Which orbitals give the best lower bound from a few operators: 5 electrons in 5 orbitals of ON···H···H with H1 1.10 Å from N and 1.48 Å from H4

The reacting complex ON···H···H, with H1 1.10 Å from N and 1.48 Å from H4, in a straight line. Bond lengths in Å: N–O 1.20. We keep 5 electrons in 5 localized ROHF/6-31G* orbitals of the doublet, and freeze the other 12. Filled in the mean field: 1 = π(N–O), 2 = σ(H1–N). Half filled: 3 = s(H4). Empty: 4 = π*(N–O), 5 = σ*(H1–N).

Let a_p and b_p remove an up and a down electron from orbital p, and E_pq = a_p†a_q + b_p†b_q. Then H = Σ h_pq E_pq + ½ Σ (pq|rs) (E_pq E_rs − δ_qr E_ps) is defined by these rounded integrals, with h_pq = h_qp and (pq|rs) = (qp|rs) = (rs|pq). Any others are set to zero. That can drop small repulsion integrals, apart from their mean field, which we add to h. With that and the rounding, this H is only a model of the active space. Energies are in millihartree.
h11 = −2180, h22 = −2671, h33 = −1477, h44 = −1951, h55 = −1688, h14 = −185, h23 = 115, h25 = 142, h35 = −196
(11|11) = 581, (11|22) = 413, (11|33) = 195, (11|44) = 571, (11|55) = 388, (22|22) = 738, (22|33) = 300, (22|44) = 477, (22|55) = 658, (33|33) = 597, (33|44) = 206, (33|55) = 335, (44|44) = 613, (44|55) = 447, (55|55) = 642
(12|12) = 16, (14|14) = 184, (15|15) = 9, (23|23) = 26, (24|24) = 27, (25|25) = 169, (34|34) = 2, (35|35) = 39, (45|45) = 18
(11|14) = −54, (11|23) = −47, (11|25) = −84, (11|35) = 53, (22|14) = 118, (22|23) = −73, (22|25) = −31, (22|35) = 65, (33|14) = 23, (33|23) = 50, (33|25) = 35, (33|35) = −80, (44|14) = 14, (44|23) = −59, (44|25) = −114, (44|35) = 63, (55|14) = 102, (55|23) = −48, (55|25) = 5, (55|35) = 50
(12|13) = −3, (12|15) = −10, (12|24) = 20, (12|34) = −4, (12|45) = −14, (13|15) = 2, (13|24) = −3, (13|45) = 3, (14|23) = −21, (14|25) = −46, (14|35) = 16, (15|24) = −13, (15|34) = 3, (15|45) = 12, (23|25) = 37, (23|35) = −24, (24|34) = −5, (24|45) = −20, (25|35) = −26, (34|45) = 4

E₀ is the lowest energy of this finite-basis H for 5 electrons with total spin 1/2. ⟨H⟩ is linear in the moments γ_pq = ⟨E_pq⟩ and Γ(pq|rs) = ⟨E_pq E_rs⟩ − δ_qr γ_ps, the spin-free one- and two-electron reduced density matrices (RDMs). As H is real, we can take the state to be real, with γ_pq = γ_qp and Γ(pq|rs) = Γ(rs|pq) = Γ(qp|sr). Minimizing ⟨H⟩ over all values of the moments that meet a chosen set of necessary conditions is a semidefinite program, and gives a lower bound (the variational 2-RDM method, or bootstrap).

Our operators are the excitations E_pq, the triplet excitations M_pq = √6 b_p†a_q, the singlet pairs S_pq = b_q a_p + b_p a_q, the triplet pairs T_pq = √6 a_q a_p, the hole pairs S† and T†, and c_p = √2 a_p and c†. The square roots only clear fractions. Averaging a state over all directions of its spin leaves γ and Γ unchanged, so we always do so, for trial states too. Then γ and Γ determine the averages of our operators' products. Normal ordering gives
⟨E_pq†E_rs⟩ = δ_pr γ_qs + Γ(qp|rs)
⟨M_pq†M_rs⟩ = 3δ_pr γ_qs − Γ(qp|rs) − 2Γ(qs|rp)
⟨S_pq†S_rs⟩ = Γ(pr|qs) + Γ(ps|qr)
⟨T_pq†T_rs⟩ = Γ(pr|qs) − Γ(ps|qr)
For holes, add 2δ_pq w_rs + 2δ_rs w_pq − δ_ps w_rq − δ_rq w_ps to each Γ(pq|rs), where w = δ − γ.

The N-representability conditions that we impose are:
- Sum rules, two for the number of electrons and one for the total spin: Σ γ_pp = 5, Σ_r Γ(pq|rr) = 4γ_pq and Σ Γ(pq|qp) = −4.
- Box bounds: 0 ≤ γ_pp ≤ 2, 0 ≤ Γ(pp|qq) ≤ 4, and any other γ is within ±1 and Γ within ±2.
- ⟨A†A⟩ ≥ 0 for each single operator A above.
- The square O†O has ⟨O†O⟩ ≥ 0 for every real combination O of the operators in a chosen basis, so that their moment matrix ⟨A†B⟩ is positive semidefinite. It has a block for each type of operator, and the constant 1 counts as type E. Complete blocks give the P (S, T), Q (S†, T†) and G (E, M) conditions.

This H is small enough to diagonalize, so we do that first. To make a trial state, we take the main kets of the exact lowest state, and optimize and round their amplitudes. This trial state, which we don't normalize, gives an upper bound. In its kets, pq creates the singlet pair a_p†b_q† + a_q†b_p†, pp creates a_p†b_p†, and a lone p creates a_p†.
ψ = 100|11 22 3⟩ − 23|22 44 3⟩ − 9|11 55 3⟩ + 3|11 33 5⟩ − 3|11 35 2⟩ + 3|14 22 3⟩ − 2|11 55 2⟩ − 2|12 45 3⟩ + 2|44 55 3⟩ − |11 25 3⟩ − |11 44 3⟩ − |14 22 5⟩ + |14 25 3⟩ − |14 33 2⟩ − |33 44 5⟩ + |35 44 2⟩
Its energy is U ≈ −7341.779, and its correlation energy, counted from its first ket, is 66. The orbitals hold 1.90, 1.98, 1.00, 0.11 and 0.02 electrons, each rounded separately. By the gap we mean U minus the lower bound, and by a gain or loss a rise or fall of the lower bound. We also solve with complete blocks beforehand, and use that bound and E₀ to judge our progress and decide when to stop.

We start with these operators in the basis:
Complete blocks: T†
The bound is then −13457.

A complete block is the same condition in any orbitals, but a few operators are not, and nor are the box bounds. We add up to 21 operators in these orbitals, and then start again in atom-centred orbitals that span the same space. To set that budget, we made a first run in each set of orbitals, not shown here. Each could go past 9 operators while its gap was still large, but had to stop once it had 21 or more. They added 21 and 21 respectively, and both were cut off with their gaps still large. We took the smallest number, but at least 9. At each step we look for single operators or small groups that would rule out the current minimizer, and shortlist them, mainly by cheap estimates that use ψ. We try each candidate by solving again, and keep the one that raises the bound most per operator. Those that we show or work through are picked afterwards: the winner, and a sample that favours large gains and violations. Choices are made before rounding, and ties or very near ties are broken arbitrarily. Gains, losses and computed bounds follow from the rounded gaps, so a very small gain or loss shows as zero. Moments, matrix entries, weights and other diagnostics are each rounded from unrounded values, so they can disagree in the last digits, or show as zero when small. Numbers are computed in floating point unless they are called proved. Proved bounds are rounded outwards, and the windows between them come from the printed numbers. By the minimizer we mean the optimal moments, taken near their analytic centre if they aren't unique.

The dual solution is a certificate: it writes ⟨H⟩ as the bound plus nonnegative terms, such as weighted squares. A term's slack is its value in ψ, so the slacks add up to the gap and show where the bound, or ψ, falls short. In a tight certificate, an operator's square can therefore have a large weight only if the operator nearly annihilates ψ. A certificate's split into squares isn't unique, so squares that we quote in different places can come from different splits.

Step 1. The gap is 6115. We try 22 candidates, and show 10.
Terms with most slack, taking at most one from each block: 270(2 − Γ(33|35)) has 539; 228(2 + Γ(23|33)) has 456.
(a) The minimizer has Γ(24|45) = 2 (0.00 in ψ; coefficient −40 in ⟨H⟩, counting every term with this moment), Γ(25|44) = 2 (0.01 in ψ; coefficient −228 in ⟨H⟩), Γ(22|44) = 0.07, Γ(24|42) = 0.00, Γ(44|55) = 0 and Γ(45|54) = 0. For O = S24 − S45,
⟨O†O⟩ = [Γ(22|44) + Γ(24|42)] + [Γ(44|55) + Γ(45|54)] − 2[Γ(24|45) + Γ(25|44)] = 0.07 + 0.00 − 8.00 = −7.93, against 0.10 in ψ.
Adding S24 and S45 would constrain Γ(25|44) and Γ(24|45), whose box-bound terms have slack 331 + 80 = 411. They gain 352.
(b) The minimizer has Γ(14|22) = −2 (0.09 in ψ; coefficient 236 in ⟨H⟩) and Γ(12|24) = −2 (−0.04 in ψ; coefficient 40 in ⟨H⟩). For A = S12† and B = S24†,
⟨A†A⟩ = 2 − γ11 − γ22 + Γ(11|22) + Γ(12|21) = 0
⟨A†B⟩ = −γ14 + Γ(12|24) + Γ(14|22) = −4.00, ⟨B†B⟩ = 2 − γ22 − γ44 + Γ(22|44) + Γ(24|42) = 0.07
So O = A + B has ⟨O†O⟩ = −7.9, against 0.02 in ψ.
Adding S12† and S24† would constrain Γ(14|22) and Γ(12|24), whose box-bound terms have slack 267 + 200 = 467. They gain 393.
(c) The minimizer has Γ(14|52) = 2 (−0.02 in ψ; coefficient −92 in ⟨H⟩) and Γ(24|45) = 2 (0.00 in ψ; coefficient −40 in ⟨H⟩). For A = S15, B = S24, C = S45 and D = S12,
⟨A†A⟩ = Γ(11|55) + Γ(15|51) = 0
⟨A†B⟩ = Γ(12|54) + Γ(14|52) = 4, ⟨B†B⟩ = Γ(22|44) + Γ(24|42) = 0.07
⟨A†C⟩ = Γ(14|55) + Γ(15|54) = −4, ⟨B†C⟩ = Γ(24|45) + Γ(25|44) = 4, ⟨C†C⟩ = Γ(44|55) + Γ(45|54) = 0
⟨A†D⟩ = Γ(11|25) + Γ(12|51) = 4, ⟨B†D⟩ = Γ(12|24) + Γ(14|22) = −4, ⟨C†D⟩ = Γ(14|25) + Γ(15|24) = 4, ⟨D†D⟩ = Γ(11|22) + Γ(12|21) = 1.93
So O = A − B + C − 0.9D has ⟨O†O⟩ = −44, against 1.5 in ψ.
Adding S12, S15, S24 and S45 would constrain Γ(25|44), Γ(14|55), Γ(14|22), Γ(12|24) and 8 more, whose box-bound terms have slack 331 + 316 + 267 + 200 + 848 = 1962. They gain 1598.
Gains from other candidates: M11, M14 and M25 → 767; M11, M14, M25 and M55 → 1008; M14, M25 and M55 → 542; M24 and M54 → 369; M25 and M35 → 36; M25 and M44 → 268; M35 and M55 → 23.
We keep S12, S15, S24 and S45.

Step 2. The gap is 4517. We try 23 candidates, and show 6.
Terms with most slack: 270(2 − Γ(33|35)) has 539; 228(2 + Γ(23|33)) has 456.
The off-diagonal moments that lower the minimizer's energy most, relative to ψ, are Γ(14|22) = −2 (0.09 in ψ; coefficient 236 in ⟨H⟩), Γ(25|44) = 2 (0.01 in ψ; coefficient −228 in ⟨H⟩) and Γ(14|55) = −2 (0.00 in ψ; coefficient 204 in ⟨H⟩).
Gains from some candidates: E23 and E33 → 333; M23 and M33 → 332; S13 → 175; S34 → 200; S11† and S14† → 404; S23† and S33† → 395.
A larger group can help where its members can't. So when progress is slow, we may also add many of a block's operators at once, and repeatedly drop those that the certificate needs least. Of the groups along the way that are small enough for one step (never over 14) and keep over 15% of the gain that the pruning starts with, we take the one that gains most per operator. Blocks that are hardly violated or lack fewer than four operators are left out. A dash means that the operators added gain too little to be worth pruning, or that pruning left no such group.
block | lowest eigenvalue if complete | missing operators | gain from all | group left by pruning | its gain | per operator
E | −13 | 26 | 4455 | 1, E11, E14, E22, E23, E25, E35, E41, E44, E52, E55 | 3649 | 332
M | −25 | 25 | 4021 | M23, M25, M33, M52, M53 | 1433 | 287
S | −20 | 11 | 3688 | S11, S14, S22, S23, S25, S33, S35, S44, S55 | 3304 | 367
S† | −18 | 15 | 3922 | S11†, S22†, S23†, S25†, S33†, S35†, S44†, S55† | 2495 | 312
T | −5.3 | 10 | 314 | – | – | –
c | −0.10 | 5 | 4 | – | – | –
c† | −0.23 | 5 | 11 | – | – | –
We keep S11, S14, S22, S23, S25, S33, S35, S44 and S55.

Step 3. The gap is 1213. We try 22 candidates, and show 11.
Slack in each block or other part of the certificate, leaving out any that rounds to zero: box bounds 771, single operators 19, S 245, T† 178.
Terms with most slack: 67(2 + Γ(14|55)) has 134; the square of T23† − 0.72 T35† − 0.42 T25† with weight 71 has 104.
(a) The minimizer has Γ(15|34) = −2 (0.01 in ψ; coefficient 6 in ⟨H⟩), Γ(14|35) = −2 (−0.02 in ψ; coefficient 32 in ⟨H⟩), Γ(11|33) = 2.13, Γ(13|31) = −1.08, Γ(44|55) = 0 and Γ(45|54) = 0. For O = S45 + 0.9 S13,
⟨O†O⟩ = [Γ(44|55) + Γ(45|54)] + 0.81[Γ(11|33) + Γ(13|31)] + 1.8[Γ(14|35) + Γ(15|34)] = 0.00 + 0.85 − 7.20 = −6.35, against 0.76 in ψ.
Adding S13 would constrain Γ(12|34), Γ(12|31), Γ(14|35), Γ(14|32) and 2 more, whose box-bound terms have slack 61 + 56 + 55 + 39 + 57 = 268. It gains 160.
(b) The minimizer has Γ(14|53) = −2 (0.01 in ψ; coefficient 32 in ⟨H⟩), Γ(13|54) = −2 (0.00 in ψ; coefficient 6 in ⟨H⟩), Γ(11|55) = 0.20, Γ(15|51) = −0.09, Γ(33|44) = 0.06 and Γ(34|43) = −0.06. For O = S15 + S34,
⟨O†O⟩ = [Γ(11|55) + Γ(15|51)] + [Γ(33|44) + Γ(34|43)] + 2[Γ(13|54) + Γ(14|53)] = 0.11 + 0.00 − 8.00 = −7.89, against 0.08 in ψ.
Adding S34 would constrain Γ(14|23), Γ(14|53), Γ(13|24), Γ(13|54) and Γ(34|45), whose box-bound terms have slack 68 + 63 + 27 + 13 + 11 = 182. It gains 184.
(c) The minimizer has γ14 = −1 (0.04 in ψ; coefficient −370 in ⟨H⟩), Γ(11|14) = 0.41 (0.06 in ψ; coefficient −108 in ⟨H⟩), γ11 = 1.92, γ44 = 0.21, Γ(11|11) = 1.85, Γ(11|44) = 0.29 and Γ(14|41) = −0.11. For O = S11† − S14†,
⟨O†O⟩ = [4 − 4γ11 + 2Γ(11|11)] + [2 − γ11 − γ44 + Γ(11|44) + Γ(14|41)] − 2[2Γ(11|14) − 2γ14] = 0.02 + 0.05 − 5.64 = −5.57, against 0.15 in ψ.
Adding S11† and S14† would constrain γ14, whose box-bound term has slack 83. They gain 192.
Gains from other candidates: E14, E23 and E55 → 318; E14, E32 and E55 → 304; E14 and E55 → 202; M14 and M35 → 68; M21 and M34 → 86; S12† and S34† → 92; S13† and S24† → 95; T15 and T45 → 239.
We keep S34, which takes a singlet pair from s(H4) and π*(N–O). Since S34 takes an electron from the nearly empty π*(N–O), it nearly annihilates ψ, and its square averages to only 0.053 there. The new certificate has S34 in the square of S34 − 0.54 S12 + 0.43 S15 − 0.31 S24 + …, with weight 22, and its cross terms with S34 supply −24 of the coefficient −42 of Γ(14|23) in ⟨H⟩.

In tables, O combines the new operators, and perhaps some already in the basis, so that its square has a negative average at the minimizer.

Step 4. The gap is 1029. We try 22 candidates, and show 7.
Off the diagonal, the energy is lowered most by Γ(14|22) = −1.79 (0.09 in ψ; coefficient 236 in ⟨H⟩), Γ(14|55) = −2 (0.00 in ψ; coefficient 204 in ⟨H⟩) and γ35 = 1 (0.00 in ψ; coefficient −392 in ⟨H⟩).
add | O | ⟨O†O⟩ | in ψ | gain
E14, E22, E23 | E14 − E23 + 0.6 E22 | −7.0 | 1.7 | 249
E15, E45 | E15 − E45 | −3.9 | 0.02 | 186
M11, M14, M53 | M14 + 0.8 M11 − 0.8 M53 | −18 | 2.1 | 199
M14, M23 | M14 + M23 | −11 | 0.3 | 94
S13 | S45 + 0.9 S13 | −6.4 | 0.76 | 200
S13†, S24†, S34† | S13† − 0.9 S24† − 0.6 S34† | −11 | 0.4 | 233
T15, T45 | T15 + T45 | −7.7 | 0.06 | 231
We keep S13, which takes a singlet pair from π(N–O) and s(H4).

Steps 5 to 8, showing only what we keep:
step | gap | add | O | ⟨O†O⟩ | in ψ | gain
5 | 829 | S11†, S14† | S11† − S14† | −5.6 | 0.15 | 244
6 | 585 | E22, E23 | E23 − 0.4 E22 | −1.0 | 0.64 | 99
7 | 486 | E33 | E23 + 0.8 E33 − 0.7 E22 | −1.3 | 0.37 | 69
8 | 417 | E14 | E14 − 0.7 E33 | −0.67 | 0.54 | 42

With 21 operators added, the bound is −7717 and the gap is 375.

The sum-of-squares certificate for the conditions that we chose, rounded to rational numbers and verified in exact arithmetic, proves E₀ ≥ −7717. These are some of its main squares:
weight | operator | slack
142 | T23† − 0.36 T35† − 0.04 T25† + … | 52
136 | S55 + 0.31 S22 − 0.12 S23 + 0.08 S33 + … | 26
54 | S45 − 0.85 S24 − 0.55 S12 + 0.51 S15 + … | 32
Since T23† puts an electron into the nearly full σ(H1–N), it nearly annihilates ψ, and its square averages to only 0.031 there.

With the trial state, we have proved −7717 ≤ E₀ ≤ −7341, a window of 376, or 5.7 times ψ's correlation energy. Our earlier diagonalization gave E₀ ≈ −7342, so the lower bound is off by 375 and the upper by 1.

Now take atom-centred orbitals. In terms of the first set of orbitals χ, they are:
1 = p(N) ≈ 0.64χ1 + 0.77χ4
2 = p(O) ≈ 0.77χ1 − 0.64χ4
3 = s(H1) ≈ 0.63χ2 + 0.08χ3 + 0.77χ5
4 = sp(N→H1) ≈ 0.77χ2 − 0.22χ3 − 0.61χ5
5 = s(H4) ≈ 0.12χ2 + 0.97χ3 − 0.20χ5
The integrals are rounded afresh, so E₀ may change a little:
h11 = −2225, h22 = −1906, h33 = −1954, h44 = −2477, h55 = −1406, h12 = −148, h34 = −417, h35 = −132, h45 = 27
(11|11) = 739, (11|22) = 393, (11|33) = 397, (11|44) = 716, (11|55) = 201, (22|22) = 811, (22|33) = 268, (22|44) = 380, (22|55) = 164, (33|33) = 806, (33|44) = 513, (33|55) = 343, (44|44) = 937, (44|55) = 227, (55|55) = 653
(12|12) = 7, (13|13) = 4, (14|14) = 66, (34|34) = 16, (35|35) = 7, (45|45) = 2
(11|12) = −11, (11|34) = −15, (11|35) = −8, (11|45) = 5, (22|12) = −12, (22|34) = −9, (22|35) = 2, (22|45) = −5, (33|12) = −3, (33|34) = 35, (33|35) = −19, (33|45) = −4, (44|12) = −16, (44|34) = 2, (44|35) = −16, (44|45) = 6, (55|35) = −12, (55|45) = 15
(12|34) = 2, (13|14) = 2, (14|15) = 4, (14|24) = −4, (34|35) = −4, (34|45) = −2

As before, we first diagonalize H, solve with complete blocks, and make a trial state:
ψ = 50|12 44 5⟩ + 49|12 34 5⟩ + 42|22 44 5⟩ + 35|22 34 5⟩ + 32|12 33 5⟩ + 23|11 34 5⟩ + 22|11 44 5⟩ + 21|22 33 5⟩ + 17|11 33 5⟩ − 13|12 33 4⟩ + 13|12 44 3⟩ + 11|22 44 3⟩ − 10|12 55 4⟩ − 10|22 33 4⟩ − 6|11 33 4⟩ − 6|12 55 3⟩ − 6|22 55 4⟩ + 5|11 44 3⟩ − 5|11 55 4⟩ − 5|12 35 4⟩ − 4|11 55 3⟩ − 3|11 35 4⟩ + 3|14 23 5⟩ − 3|22 35 4⟩ − 3|22 55 3⟩
Its energy is U ≈ −7343.459, and its correlation energy, counted from the determinant of its most occupied natural orbitals, is 68. The orbitals hold 0.88, 1.12, 0.83, 1.19 and 0.98 electrons.

With the same starting basis, the bound is −9276.

Step 1. The gap is 1933. We try 22 candidates, and show 9.
(a) The minimizer has Γ(33|34) = −2 (0.36 in ψ; coefficient 70 in ⟨H⟩), γ33 = 1, γ34 = 1, γ44 = 1, Γ(33|33) = 0, Γ(33|44) = 0.46 and Γ(34|43) = 0.41. For O = S33† + 0.9 S34†,
⟨O†O⟩ = [4 − 4γ33 + 2Γ(33|33)] + 0.81[2 − γ33 − γ44 + Γ(33|44) + Γ(34|43)] + 1.8[2Γ(33|34) − 2γ34] = 0.00 + 0.70 − 10.80 = −10.10, against 0.1 in ψ.
Adding S33† and S34† would constrain Γ(33|34) and γ34, whose box-bound terms have slack 156 + 59 = 215. They gain 199.
(b) The minimizer has Γ(11|33) = 1.83 (0.75 in ψ), γ11 = 1 and Γ(11|11) = 0. For O = E11 − E33,
⟨O†O⟩ = [γ11 + Γ(11|11)] + [γ33 + Γ(33|33)] − 2Γ(11|33) = 1.00 + 1.00 − 3.66 = −1.66, against 0.63 in ψ.
Adding E11 and E33 gains 63.
(c) For O = M34 − 0.9 M33,
⟨O†O⟩ = [3γ44 − 2Γ(33|44) − Γ(34|43)] + 0.81[3γ33 − 3Γ(33|33)] − 1.8[3γ34 − 3Γ(33|34)] = 1.67 + 2.43 − 16.20 = −12.10, against 0.2 in ψ.
Adding M33 and M34 would constrain Γ(33|34) and γ34, whose box-bound terms have slack 156 + 59 = 215. They gain 149.
Gains from other candidates: E44 and E55 → 69; M14, M31 and M42 → 32; M14 and M41 → 66; M31 and M32 → 40; M31, M32 and M42 → 71; S11†, S33†, S34† and S44† → 443.
We keep S11†, S33†, S34† and S44†. The new certificate has S33† in the square of S33† + 0.25 S34† + 0.04 S44† + …, with weight 91, and its cross terms with S33† supply all of the coefficient 16 of Γ(34|34) in ⟨H⟩.

Step 2. The gap is 1490. We try 22 candidates, and show 5.
Slack by part: box bounds 777, single operators 329, S† 131, T† 253.
Off the diagonal, the energy is lowered most by γ35 = 1 (0.24 in ψ; coefficient −264 in ⟨H⟩), Γ(33|35) = 2 (0.10 in ψ; coefficient −38 in ⟨H⟩) and Γ(45|55) = −2 (0.08 in ψ; coefficient 30 in ⟨H⟩).
Gains from some candidates: E44 and E55 → 62; S45 and S55 → 38; S35† → 71; S45† → 32; S55† → 18.
We again try pruning whole blocks.
block | lowest eigenvalue if complete | missing operators | gain from all | group left by pruning | its gain | per operator
E | −10 | 26 | 1395 | 1, E11, E12, E21, E22, E33, E35, E43, E44, E53 | 942 | 94
M | −21 | 25 | 1207 | M13, M15, M23, M24, M25, M31, M32, M33, M34, M42, M43, M45, M51, M54 | 729 | 52
S | −10 | 15 | 503 | S33, S34, S35, S44, S45, S55 | 333 | 56
S† | −8.6 | 11 | 654 | S35†, S45† | 141 | 71
T | −2.8 | 10 | 450 | T13, T14, T15, T23, T24, T25, T35, T45 | 410 | 51
c | −0.56 | 5 | 126 | – | – | –
c† | −0.28 | 5 | 32 | – | – | –
We keep the constant, E11, E12, E21, E22, E33, E35, E43, E44 and E53.

Step 3. The gap is 548. We try 22 candidates, and show 8.
Slack by part: box bounds 194, single operators 136, E 166, S† 21, T† 31.
Terms with most slack: the square of T35 with weight 83 has 90; the square of E11 + 0.92 E44 + 0.63 E22 − 1.18 + … with weight 62 has 79.
(a) The minimizer has Γ(34|54) = 2 (−0.01 in ψ; coefficient −4 in ⟨H⟩), γ33 = 0.86, γ44 = 1.09, γ55 = 1.06, Γ(33|55) = 0.72, Γ(35|53) = 0.72 and Γ(44|44) = 0.47. For O = S44† − 0.9 S35†,
⟨O†O⟩ = [4 − 4γ44 + 2Γ(44|44)] + 0.81[2 − γ33 − γ55 + Γ(33|55) + Γ(35|53)] − 3.6Γ(34|54) = 0.58 + 1.23 − 7.20 = −5.39, against 1.0 in ψ.
Adding S35† gains 13.
(b) The minimizer has Γ(22|45) = 2 (−0.03 in ψ; coefficient −10 in ⟨H⟩), Γ(11|45) = −1.97 (−0.02 in ψ; coefficient 10 in ⟨H⟩), γ11 = 0.91, γ22 = 1.09, Γ(11|11) = 0.28, Γ(11|22) = 0.82, Γ(22|22) = 0.28 and Γ(45|54) = −1.01. For O = E54 + 0.7 E11 − 0.7 E22,
⟨O†O⟩ = [γ44 + Γ(45|54)] + 0.49[γ11 + Γ(11|11)] + 0.49[γ22 + Γ(22|22)] + 1.4Γ(11|45) − 1.4Γ(22|45) − 0.98Γ(11|22) = 0.08 + 0.58 + 0.67 − 2.76 − 2.80 − 0.80 = −5.03, against 1.1 in ψ.
Adding E54 gains 101.
(c) The minimizer has Γ(12|12) = −0.28 (0.26 in ψ; coefficient 7 in ⟨H⟩) and Γ(13|14) = 0.62 (0.00 in ψ; coefficient 4 in ⟨H⟩). For A = S11†, B = S22† and C = S34†,
⟨A†A⟩ = 4 − 4γ11 + 2Γ(11|11) = 0.91
⟨A†B⟩ = 2Γ(12|12) = −0.55, ⟨B†B⟩ = 4 − 4γ22 + 2Γ(22|22) = 0.21
⟨A†C⟩ = 2Γ(13|14) = 1.25, ⟨B†C⟩ = 2Γ(23|24) = 0, ⟨C†C⟩ = 2 − γ33 − γ44 + Γ(33|44) + Γ(34|43) = 1.71
So O = A + B − 0.6C has ⟨O†O⟩ = −0.86, against 2.6 in ψ.
Adding S22† gains 0.
Gains from other candidates: E34 → 75; E45 → 92; M24 and M25 → 37; S45 and S55 → 32; S55† → 4.
We keep E54, which moves an electron from sp(N→H1) to s(H4).

If a square averages to −v at the minimizer, forcing it up to zero should raise the bound by about kv²/2, where k is its stiffness. A new operator often gains more than that, since it allows other squares too. One extra solve gives the stiffness of every square: 1/k = gᵀ(∇²Φ)⁻¹g, where g is the gradient of that average with respect to the independent moments, and Φ = −μ Σ log det is the interior-point solver's barrier, summed over the blocks and scalar inequalities, at the central path's point with μ = gap/200. These estimates can be a poor guide, so we leave them out at steps where box bounds account for much of the gap.

Step 4. The gap is 447. We try 22 candidates, and show 9.
(a) The minimizer has Γ(35|54) = −2 (−0.44 in ψ; coefficient 0 in ⟨H⟩), Γ(35|53) = 0.71 (−0.30 in ψ; coefficient 7 in ⟨H⟩), Γ(33|55) = 0.71, Γ(34|55) = 1.24, Γ(44|55) = 1.16 and Γ(45|54) = 0.30. For O = T35 − 0.9 T45,
⟨O†O⟩ = [Γ(33|55) − Γ(35|53)] + 0.81[Γ(44|55) − Γ(45|54)] − 1.8[Γ(34|55) − Γ(35|54)] = 0.00 + 0.70 − 5.83 = −5.13, against 0.09 in ψ.
Adding T35 and T45 would give the enlarged matrix the lowest eigenvalue −2.8, whose eigenvector's square has stiffness 52, which suggests a gain of 204. They gain 176.
(b) The minimizer has Γ(45|45) = −2 (−0.02 in ψ; coefficient 2 in ⟨H⟩), γ44 = 1.09, γ55 = 1.06, Γ(44|44) = 0.47 and Γ(55|55) = 0.25. For O = S44† + S55†,
⟨O†O⟩ = [4 − 4γ44 + 2Γ(44|44)] + [4 − 4γ55 + 2Γ(55|55)] + 4Γ(45|45) = 0.58 + 0.26 − 8.00 = −7.16, against 0.54 in ψ.
Adding S55† would give eigenvalue −3.7 and stiffness 0.85, so we expect 6. It gains 4. The new minimizer satisfies this square mainly by moving Γ(45|45) from −2 to −0.07.
(c) The minimizer has Γ(11|45) = −0.98 (−0.02 in ψ; coefficient 10 in ⟨H⟩), γ11 = 0.91 and Γ(11|11) = 0.26. For O = E45 + E54 + 0.8 E11,
⟨O†O⟩ = [γ55 + Γ(45|54)] + [γ44 + Γ(45|54)] + 0.64[γ11 + Γ(11|11)] + 2Γ(45|45) + 3.2Γ(11|45) = 1.36 + 1.39 + 0.75 − 4.00 − 3.14 = −3.64, against 1.4 in ψ.
Adding E45 would give eigenvalue −1.9 and stiffness 7.0, so we expect 13. It gains 44.
Gains from other candidates: E34 → 83; M15, M24 and M41 → 29; M53 and M54 → 66; S11 and S45 → 12; S12† → 12; c3, c4 and c5 → 131.
We keep T35 and T45. The operator T45 − 1.2 T35 takes an electron from the antibonding combination of sp(N→H1) and s(H1), φ4 − 1.2φ3 (where φ_p is orbital p), which holds only 0.07 electrons. So its square averages to only 0.092 in ψ, against 1.8 for T45 alone. The new certificate has T45 in the square of T35 − 0.74 T45, with weight 132.

Steps 5 to 8, showing only what we keep:
step | gap | add | O | ⟨O†O⟩ | in ψ | gain
5 | 271.3 | E34 | E33 − 0.8 E34 | −0.92 | 0.10 | 92.3
6 | 179.0 | E45 | E45 + E54 | −3.1 | 0.84 | 16.7
7 | 162.3 | S45† | S11† + S45† | −6.9 | 1.1 | 16.4
8 | 145.9 | S12† | S44† − 0.9 S12† | −5.4 | 1.6 | 12.5

With 21 operators added, the bound is −7476.9 and the gap is 133.4.

The sum-of-squares certificate for the conditions that we chose, rounded to rational numbers and verified in exact arithmetic, proves E₀ ≥ −7476.9. These are some of its main squares:
weight | operator | slack
583 | E44 + 0.88 E11 + 0.62 E22 − 2.84 + … | 7
266 | E33 − 0.37 E34 + 0.26 E43 − 0.87 + … | 5
117 | T35 − 0.81 T45 | 7
The sum E11 + E22 counts the electrons in p(N) and p(O) together, and that number fluctuates much less than its parts: its variance is 0 in ψ, against 0.27 for E11 alone.

With the trial state, we have proved −7476.9 ≤ E₀ ≤ −7343.4, a window of 133.5, or 2.0 times ψ's correlation energy. Our earlier diagonalization gave E₀ ≈ −7344.1, so the lower bound is off by 132.8 and the upper by 0.7.

Each set of orbitals has its own trial state, and complete blocks would leave them gaps of 5.34 and 5.40. So to compare them, we give how far each gap is above that:
operators added, at most | localized orbitals | atom-centred orbitals
0 | 6110 | 1928
4 | 4512 | 1485
8 | 4512 | 1485
13 | 1208 | 1485
17 | 580 | 265.9
21 | 370 | 128.0